Rydberg blockade on a 20-site fragment of the simple cubic lattice, at detuning Δ = 1.5

Among 20 atoms, the blockaded pairs are 1–2, 1–5, 2–8, 3–5, 3–11, 4–5, 4–7, 4–12, 5–6, 5–8, 5–13, 6–9, 6–14, 7–8, 7–15, 8–9, 8–10, 8–16, 9–17, 10–18, 11–13, 12–13, 12–15, 13–14, 13–16, 13–19, 14–17, 15–16, 16–17, 16–18, 16–20, 19–20. No such pair may be doubly excited. In units of half the Rabi frequency, H = −Σ σˣᵢ − Δk on the allowed configurations, where k counts excited atoms and Δ = 1.5. Bound the lowest energy E₀.

Bounds, including those on Hψ/ψ, ⟨k⟩ and the cliques' levels, are rounded outwards (lower ones down, upper ones up) unless marked ≈. Widths come from the printed bounds.

Keeping the blockade only inside the cliques {1,2}, {3,11}, {4,7}, {5,13}, {6,9}, {8,10}, {12,15}, {14,17}, {16,18}, {19,20} enlarges the space, which can only lower the energy. Each clique is then a superatom whose drive grows as √size, with lowest level −(1.5 + √(2.25 + 4×2))/2 > −2.351, so E₀ ≥ −10×2.351 = −23.51.

Off-diagonal elements are ≤ 0, so E₀ ≥ min Hψ/ψ for any ψ > 0 (Barta). The N(k) configurations with k excitations leave at most F(k) atoms free to be excited. Take ψ = 1.17ᵏ. Then Hψ/ψ (last column) is lowest for an excited set that leaves the most free:
k | N | such a set | its free atoms | F | −k/1.17 − 1.5k − 1.17F ≥
0 | 1 | {} | {1…20} | 20 | −23.4
1 | 20 | {1} | {3,4,6…20} | 17 | −22.25
2 | 158 | {1,3} | {4,6…10,12…20} | 15 | −22.26
3 | 656 | {1,3,4} | {6,8,9,10,13…20} | 12 | −21.11
4 | 1588 | {1,3,4,15} | {6,8,9,10,13,14,17,18,19,20} | 10 | −21.12
5 | 2320 | {1,3,4,15,18} | {6,8,9,13,14,17,19,20} | 8 | −21.14
6 | 2028 | {1,3,4,6,15,17} | {8,10,13,18,19,20} | 6 | −21.15
7 | 1012 | {1,4,6,8,15,17,18} | {3,11,13,19,20} | 5 | −22.34
8 | 264 | {1,3,4,6,8,15,17,18} | {13,19,20} | 3 | −22.35
9 | 32 | {1,3,4,6,8,13,15,17,18} | {20} | 1 | −22.37
10 | 2 | {1,3,4,6,8,13,15,17,18,20} | {} | 0 | −23.55
So this ψ gives E₀ ≥ −23.55. From above, ψ = 1.7ᵏ weights the rows by N×2.89ᵏ, mostly k = 4 (2.1%), k = 5 (8.8%), k = 6 (22.3%), k = 7 (32.2%), k = 8 (24.3%), k = 9 (8.5%) and k = 10 (1.5%). The unrounded weights give ⟨k⟩ ≥ 6.982, so E₀ ≤ −(1.5 + 2/1.7)⟨k⟩ ≤ −18.68.

Now let ψ be any function of k. Barta gives E₀ ≥ −21.99 if every ratio r(k) = ψ(k+1)/ψ(k) has F(k)r(k) ≤ 21.99 − 1.5k − k/r(k−1). Rounding each down:
  r(0) = 21.99/20 → 1.099
  r(1) = (21.99 − 1.5 − 1/1.099)/17 → 1.151
  r(2) = (21.99 − 3 − 2/1.151)/15 → 1.15
  r(3) = (21.99 − 4.5 − 3/1.15)/12 → 1.24
  r(4) = (21.99 − 6 − 4/1.24)/10 → 1.276
  r(5) = (21.99 − 7.5 − 5/1.276)/8 → 1.321
  r(6) = (21.99 − 9 − 6/1.321)/6 → 1.407
  r(7) = (21.99 − 10.5 − 7/1.407)/5 → 1.302
  r(8) = (21.99 − 12 − 8/1.302)/3 → 1.281
  r(9) = (21.99 − 13.5 − 9/1.281)/1 → 1.464
and finally 21.99 − 15 − 10/1.464 ≈ 0.16 ≥ 0. This is a tridiagonal eigenproblem with squared off-diagonals (k+1)F(k) = 20, 34, 45, 48, 50, 48, 42, 40, 27, 10. Rayleigh's upper bound replaces F(k) by its mean (k+1)N(k+1)/N(k), giving 20, 2²×158/20 ≈ 31.6, 3²×656/158 ≈ 37.4, 4²×1588/656 ≈ 38.7, 5²×2320/1588 ≈ 36.5, 6²×2028/2320 ≈ 31.5, 7²×1012/2028 ≈ 24.5, 8²×264/1012 ≈ 16.7, 9²×32/264 ≈ 9.82, 10²×2/32 ≈ 6.25.

Barta's and Rayleigh's bounds, each optimized separately, with parameters counted after symmetry and widths relative to the 5.0886 that driving provably gains below −15:
  ψ(k), from the two tridiagonal eigenvalues (10 parameters): [−21.9814, −18.8333], 62%
  a factor per excited atom (3 parameters): [−23.5079, −19.3025], 83%
  × a function of k (12 parameters, 0.1 s): [−21.8433, −19.3094], 50%
  × a factor per free atom (15 parameters, 0.3 s): [−20.4235, −20.0229], 7.9%
  × second-neighbour pair factors (22 parameters, 0.1 s): [−20.3572, −20.0301], 6.4%
  eigenvector (all 8081 configurations): [−20.0887, −20.0886]

With 22 parameters, the ψ found by minimizing ⟨H⟩ has min Hψ/ψ ≈ −43.79, while Barta's best ψ has ⟨H⟩ ≈ −19.51.

Elsewhere ψ(k) gives [−4.35, −4.14] at Δ = −4, [−12.87, −11.10] at Δ = 0, [−25.78, −22.80] at Δ = 2 and [−200.51, −200.31] at Δ = 20. For large Δ the ends approach −10Δ − 10/Δ and −10Δ − 6.25/Δ.